37 particles with the Coulomb repulsion 1/r in a periodic 3D cell

37 identical classical particles lie in a periodic cell of volume 37, which is the primitive cell of an fcc lattice. They and their images interact by v(r) = 1/r, in a uniform neutralizing background. Enclose e₀, the least value of the energy per particle e.

Bounds are rounded outwards (lower ones down, upper ones up) after allowing for numerical error, which can move even a round value. Gaps come from the printed bounds.

The edges are 3.74, 3.74, 3.74, and the wave exp(2πik·x) with indices (n₁ n₂ n₃) has k² = q/27.98, where q = 3n₁² + 3n₂² + 3n₃² − 2n₁n₂ − 2n₁n₃ − 2n₂n₃. Take Ewald's split v = s + w with s = erfc(√π r)/r, and let a hat denote the Fourier transform. Then e = b + ½ Σ s(r) + ½ Σ m ŵ(k). The first sum is over a particle's partners and images, averaged over particles, and the second over k ≠ 0, with m = |Σ exp(2πik·x)|²/1369. The constant is b = [−ŝ(0) − w(0)]/2 = −1.5. Both sums are nonnegative, so e₀ ≥ −1.5001.

A Bravais lattice fits if its reciprocal basis has integer indices with determinant ±37. The best found are:
basis | q | first three r (partners) | ½ Σ s | ½ Σ m ŵ | e, at most
(1 3 3) (4 2 3) (0 3 −1) | 27, 35, 36 | 0.996 (2), 1.055 (2), 1.153 (2) | 0.0305 | 0.0340 | −1.4355
(1 0 3) (4 3 2) (3 −1 0) | 24, 35, 36 | 1.026 (2), 1.036 (2), 1.041 (2) | 0.03424 | 0.04102 | −1.4247
(0 3 2) (2 2 −1) (3 2 4) | 27, 27, 35 | 0.964 (2), 1.026 (2), 1.093 (2) | 0.03591 | 0.04071 | −1.4233
(1 0 3) (3 −1 1) (2 4 1) | 24, 35, 35 | 0.943 (2), 0.996 (2), 1.209 (2) | 0.03792 | 0.04239 | −1.4196
The best of 304 numerical descents is lower by 0.0054. A particle's nearest partners average 0.16 at 0.99–1.00, 0.32 at 1.01–1.03, 11.4 at 1.04–1.28, 0.43 at 1.30–1.31, 0.11 at 1.33 and 0.76 at 1.34–1.37, and its verified energy gives e₀ ≤ −1.4409.

Following Delsarte and Yudin, move a function g(x) = Σ g_k cos(2πk·x)/37 from the first sum to the second. Both stay nonnegative if g lies below s summed over images and g_k ≥ −ŵ(k), and the bound rises by [g₀ − g(0)]/2. Linear programs find g, and Taylor bounds on boxes prove the inequality. Gaps are relative to the 0.0591 between b and the upper bound. Unused waves have g_k = 0, so their ½ Σ m ŵ is dropped, which is listed for the best trial on the same scale. The relaxed (dual) optimum can give an unused wave an impossible m ≤ −0.002, and the first with k² < 5.5 is named.
q up to | waves | lower bound | gap | dropped | violated | seconds
8 | 26 | −1.4974 | 96% | 52% | m(2 2 1) = −0.10 | 0.1
20 | 112 | −1.4786 | 64% | 52% | m(3 3 2) = −0.17 | 0.3
32 | 180 | −1.4759 | 59% | 36% | m(3 3 0) = −0.012 | 0.5
68 | 608 | −1.4478 | 12% | under 0.1% | m(5 5 2) = −0.11 | 1.7
100 | 1066 | −1.4474 | 11% | under 0.1% | m(6 6 6) = −0.022 | 11
136 | 1686 | −1.4474 | 11% | under 0.1% | m(6 6 0) = −0.027 | 11
So −1.4474 ≤ e₀ ≤ −1.4409.

Some waves of the best certificate, with m averaged over those related by symmetry (uncertified; 0 means zero within the solvers' tolerance):
indices | number | q | k | ŵ | ŵ + g_k | m, relaxed | m, trial
(1 1 1) | 8 | 3 | 0.327 | 2.12 | 2.15 | 0 | 2×10⁻⁶
(1 1 0) | 6 | 4 | 0.378 | 1.42 | 1.44 | 0 | 3×10⁻⁷
(2 1 1) | 12 | 8 | 0.535 | 0.453 | 0.452 | 0 | 9×10⁻⁵
(2 2 1) | 24 | 11 | 0.627 | 0.235 | 0.226 | 0 | 9×10⁻⁶
(2 2 2) | 8 | 12 | 0.655 | 0.193 | 0.181 | 0 | 1×10⁻⁷
(2 2 0) | 6 | 16 | 0.756 | 0.0923 | 0.0779 | 0 | 2×10⁻⁷
(3 2 2) | 24 | 19 | 0.824 | 0.0555 | 0.0404 | 0 | 9×10⁻⁵
(3 2 1) | 24 | 20 | 0.845 | 0.0471 | 0.0324 | 0 | 0.0002
(3 3 2) | 24 | 24 | 0.926 | 0.0251 | 0.0125 | 0 | 0.0016
(3 3 1) | 24 | 27 | 0.982 | 0.0159 | 0.0055 | 0 | 0.00068
(3 3 3) | 8 | 27 | 0.982 | 0.0159 | 0.0058 | 0 | 0.026
(4 2 2) | 12 | 32 | 1.069 | 0.00766 | 0.00081 | 0 | 0.15
(4 3 2) | 48 | 35 | 1.118 | 0.00500 | 0 | 0.11 | 0.14
(3 3 0) | 6 | 36 | 1.134 | 0.00434 | 0 | 0.11 | 0.0002
(4 3 3) | 24 | 36 | 1.134 | 0.00434 | 0 | 0.17 | 0.068
(4 3 1) | 24 | 40 | 1.196 | 0.00250 | 0 | 0.13 | 0.0077
(4 4 3) | 24 | 43 | 1.240 | 0.00166 | 0 | 0.010 | 0.0032
(4 4 2) | 24 | 44 | 1.254 | 0.00145 | 7.7×10⁻⁵ | 0 | 0.024
(4 4 4) | 8 | 48 | 1.310 | 0.000847 | 0.00025 | 0 | 5×10⁻⁵
Over all waves, and from unrounded values, the trial's ½ Σ (ŵ + g_k) m is 52% of the gap, with 12% from (4 2 2), and its pairs' s − g is the rest.

The infinite bcc crystal has e = −1.4442. That lies within the enclosure, so no frustration is proved.